The vorticity at which a superconducting ring nucleates in a non-uniform field

The linearized Ginzburg–Landau operator H = (−i∇ − A)² + 4r² acts on the continuum ring 1/2 < r < 1, with ∂ψ/∂r = 0 at r = 1/2 and ∂ψ/∂r = −½ψ at r = 1. The field is B = 4 + 12r², in the hole too, plus a line of 0.5 flux quanta at the centre, so A_φ = 0.5/r + 2r + 3r³. Which angular factor e^(imφ) has the lowest level E, and what is E?

Bounds are rounded outwards (lower ones down, upper ones up). Gaps come from the printed numbers.

The enclosed flux is Φ = 0.5 + 2r² + 3r⁴ quanta, and sector m has the potential (m − Φ)²/r² + 4r². Since 1.1875 ≤ Φ ≤ 5.5, any m < 1 or m > 6 has a higher potential everywhere than the nearer of those two, and can't be lowest. Put r = 1/2 + ½x and call the radial function f(x). For f > 0 obeying the boundary conditions, a sector's lowest level lies within the range of Hf/f (Barta). When its numerator and denominator are expanded in x^j(1 − x)^(n − j), with n the larger degree, Hf/f is a weighted mean of the ratios of their coefficients. Numerical solutions suggest separating the sectors at 6.51.

m = 2: Hf = [−(256 + 512x + 256x²)f″ − (256 + 256x)f′ + (233 − 472x + 492x² + 1400x³ + 1334x⁴ + 792x⁵ + 300x⁶ + 72x⁷ + 9x⁸)f]/(64 + 128x + 64x²), with f′(1) = −(1/4)f(1) and f′(0) = 0.
  f = 23 − 7x² − 15x³ + 23x⁴ − 11x⁵ + 3x⁶, f′ = −14x − 45x² + 92x³ − 55x⁴ + 18x⁵,
  Hf/f = (8943 + 22936x + 3797x² − 41975x³ + 49149x⁴ + 7329x⁵ − 33879x⁶ + 1474x⁷ + 2985x⁸ + 2738x⁹ + 1047x¹⁰ + 597x¹¹ + 315x¹² + 117x¹³ + 27x¹⁴)/(1472 + 2944x + 1024x² − 1856x³ − 896x⁴ + 1280x⁵ + 256x⁶ − 320x⁷ + 192x⁸).
The ratios are 8943/1472 ≈ 6.075, 148138/23552 ≈ 6.290, 1115778/173248 ≈ 6.440, 5047849/775872 ≈ 6.506, 15349665/2361728 ≈ 6.499, 33328660/5167424 ≈ 6.450, 53571888/8381440 ≈ 6.392, 65098192/10242624 ≈ 6.356, 60331600/9485504 ≈ 6.360, 42500672/6633664 ≈ 6.407, 22363264/3455552 ≈ 6.472, 8484160/1303808 ≈ 6.507, 2183232/338176 ≈ 6.456, 342272/54272 ≈ 6.307, 25600/4096 ≈ 6.250, all below 6.51.

m = 1: Hf = [−(256 + 512x + 256x²)f″ − (256 + 256x)f′ + (73 + 424x + 1324x² + 1784x³ + 1430x⁴ + 792x⁵ + 300x⁶ + 72x⁷ + 9x⁸)f]/(64 + 128x + 64x²).
  f = 6 − 5x² + 3x³, f′ = −10x + 9x²,
  Hf/f = (2998 + 5616x + 1179x² + 1891x³ + 3232x⁴ − 196x⁵ + 2x⁶ + 762x⁷ + 930x⁸ + 540x⁹ + 171x¹⁰ + 27x¹¹)/(384 + 768x + 64x² − 448x³ + 64x⁴ + 192x⁵).
The ratios are 2998/384 ≈ 7.81, 38594/4992 ≈ 7.73, 222229/28864 ≈ 7.70, 759892/98048 ≈ 7.75, 1724064/217664 ≈ 7.92, 2738848/332160 ≈ 8.25, 3121456/356416 ≈ 8.76, 2560576/269824 ≈ 9.49, 1486720/141888 ≈ 10.48, 585856/49664 ≈ 11.80, 143424/10496 ≈ 13.66, 17152/1024 ≈ 16.75, all above 6.51.

m = 3: Hf = [−(256 + 512x + 256x²)f″ − (256 + 256x)f′ + (905 − 1368x − 340x² + 1016x³ + 1238x⁴ + 792x⁵ + 300x⁶ + 72x⁷ + 9x⁸)f]/(64 + 128x + 64x²).
  f = 30 + 28x² − 68x³ + 62x⁴ − 47x⁵ + 36x⁶ − 16x⁷ + 3x⁸, f′ = 56x − 204x² + 248x³ − 235x⁴ + 216x⁵ − 112x⁶ + 24x⁷,
  Hf/f = (12814 + 20400x + 57124x² − 116468x³ + 187762x⁴ − 187447x⁵ + 48324x⁶ + 63940x⁷ − 52971x⁸ + 10446x⁹ + 4024x¹⁰ + 1504x¹¹ − 984x¹² − 255x¹³ + 72x¹⁴ + 72x¹⁵ + 27x¹⁶)/(1920 + 3840x + 3712x² − 768x³ − 2944x⁴ + 576x⁵ + 256x⁶ + 576x⁷ + 448x⁸ − 640x⁹ + 192x¹⁰).
The ratios are 12814/1920 ≈ 6.674, 225424/34560 ≈ 6.523, 1900804/291712 ≈ 6.516, 10001108/1529600 ≈ 6.538, 36475442/5566464 ≈ 6.553, 97591881/14884672 ≈ 6.557, 198125687/30215232 ≈ 6.557, 311327023/47453440 ≈ 6.561, 382549740/58234432 ≈ 6.569, 368594032/56009728 ≈ 6.581, 277405328/42080064 ≈ 6.592, 161320400/24445440 ≈ 6.599, 71087680/10773568 ≈ 6.598, 22980416/3486912 ≈ 6.590, 5157568/783104 ≈ 6.586, 723136/109312 ≈ 6.615, 48384/7168 ≈ 6.750, all above 6.51.

m = 4: Hf = [−(256 + 512x + 256x²)f″ − (256 + 256x)f′ + (2089 − 2264x − 1172x² + 632x³ + 1142x⁴ + 792x⁵ + 300x⁶ + 72x⁷ + 9x⁸)f]/(64 + 128x + 64x²).
  f = 3 + 6x² − 7x³ + 2x⁴, f′ = 12x − 21x² + 8x³,
  Hf/f = (3195 − 5256x + 23610x² − 24519x³ + 8228x⁴ + 9844x⁵ + 984x⁶ − 1762x⁷ − 1433x⁸ − 84x⁹ + 150x¹⁰ + 81x¹¹ + 18x¹²)/(192 + 384x + 576x² + 320x³ − 384x⁴ − 192x⁵ + 128x⁶).
The ratios are 3195/192 ≈ 16.64, 33084/2688 ≈ 12.31, 176664/17472 ≈ 10.11, 625401/69440 ≈ 9.01, 1564292/186816 ≈ 8.37, 2822144/356160 ≈ 7.92, 3722688/490688 ≈ 7.59, 3634128/490176 ≈ 7.41, 2640768/351360 ≈ 7.52, 1410816/175936 ≈ 8.02, 527104/58368 ≈ 9.03, 122176/11520 ≈ 10.61, 13056/1024 ≈ 12.75, all above 6.51.

m = 5: Hf = [−(256 + 512x + 256x²)f″ − (256 + 256x)f′ + (3785 − 3160x − 2004x² + 248x³ + 1046x⁴ + 792x⁵ + 300x⁶ + 72x⁷ + 9x⁸)f]/(64 + 128x + 64x²).
  f = 3 + 4x² − 3x³, f′ = 8x − 9x²,
  Hf/f = (9307 − 11016x + 16552x² − 16339x³ + 4602x⁴ + 9380x⁵ + 4340x⁶ + 246x⁷ − 1149x⁸ − 612x⁹ − 180x¹⁰ − 27x¹¹)/(192 + 384x + 448x² + 320x³ − 128x⁴ − 192x⁵).
The ratios are 9307/192 ≈ 48.47, 91361/2496 ≈ 36.60, 418277/14848 ≈ 28.17, 1172564/53312 ≈ 21.99, 2219152/128000 ≈ 17.34, 2960944/214848 ≈ 13.78, 2851632/256000 ≈ 11.14, 2023488/215488 ≈ 9.39, 1081024/124992 ≈ 8.65, 432704/47360 ≈ 9.14, 116800/10496 ≈ 11.13, 15104/1024 ≈ 14.75, all above 6.51.

m = 6: Hf = [−(256 + 512x + 256x²)f″ − (256 + 256x)f′ + (5993 − 4056x − 2836x² − 136x³ + 950x⁴ + 792x⁵ + 300x⁶ + 72x⁷ + 9x⁸)f]/(64 + 128x + 64x²).
  f = 3 + 4x² − 3x³, f′ = 8x − 9x²,
  Hf/f = (15931 − 13704x + 22888x² − 27699x³ + 3674x⁴ + 10340x⁵ + 5108x⁶ + 534x⁷ − 1149x⁸ − 612x⁹ − 180x¹⁰ − 27x¹¹)/(192 + 384x + 448x² + 320x³ − 128x⁴ − 192x⁵).
The ratios are 15931/192 ≈ 82.97, 161537/2496 ≈ 64.72, 762053/14848 ≈ 51.32, 2190228/53312 ≈ 41.08, 4218800/128000 ≈ 32.96, 5665360/214848 ≈ 26.37, 5383760/256000 ≈ 21.03, 3634112/215488 ≈ 16.86, 1743040/124992 ≈ 13.95, 590400/47360 ≈ 12.47, 133184/10496 ≈ 12.69, 15104/1024 ≈ 14.75, all above 6.51.

So the ground state has m = 2. Polynomials fitted to flatten Hf/f about the numerical energies, checked exactly, for it and for m = 3, which lies about 0.200 higher:
degree | E ≥ | E ≤ | m = 3 level ≥ | ≤ | E's gap/splitting | seconds
3 | 4.9 | 10.2 | 3 | 14 | 27 | 0.01
4 | 6.17 | 6.66 | 6.1 | 7.2 | 2.5 | 0.01
6 | 6.364 | 6.417 | 6.52 | 6.67 | 0.27 | 0.02
8 | 6.38918 | 6.39013 | 6.5859 | 6.5938 | 0.0048 | 0.03
11 | 6.389633 | 6.389660 | 6.58972 | 6.58986 | 1.4e-4 | 0.04
15 | 6.389646382 | 6.389646416 | 6.58979290 | 6.58979320 | 1.7e-7 | 0.07

The candidate sectors' lowest levels are about 9.622 (m = 1), 6.390 (m = 2), 6.590 (m = 3), 9.444 (m = 4), 14.291 (m = 5) and 20.837 (m = 6). The commutator bound H ≥ B + 4r² would claim 8, which is false here: it omits a boundary term.

The lowest sector as B is scaled, with the flux line fixed:
factor | m | lower | upper
0.3 | 1 | 3.8875 | 3.8876
0.55 | 2 | 4.7196 | 4.7197
0.85 | 2 | 5.4642 | 5.4643
1 | 2 | 6.3896 | 6.3897
1.1 | 3 | 6.8248 | 6.8249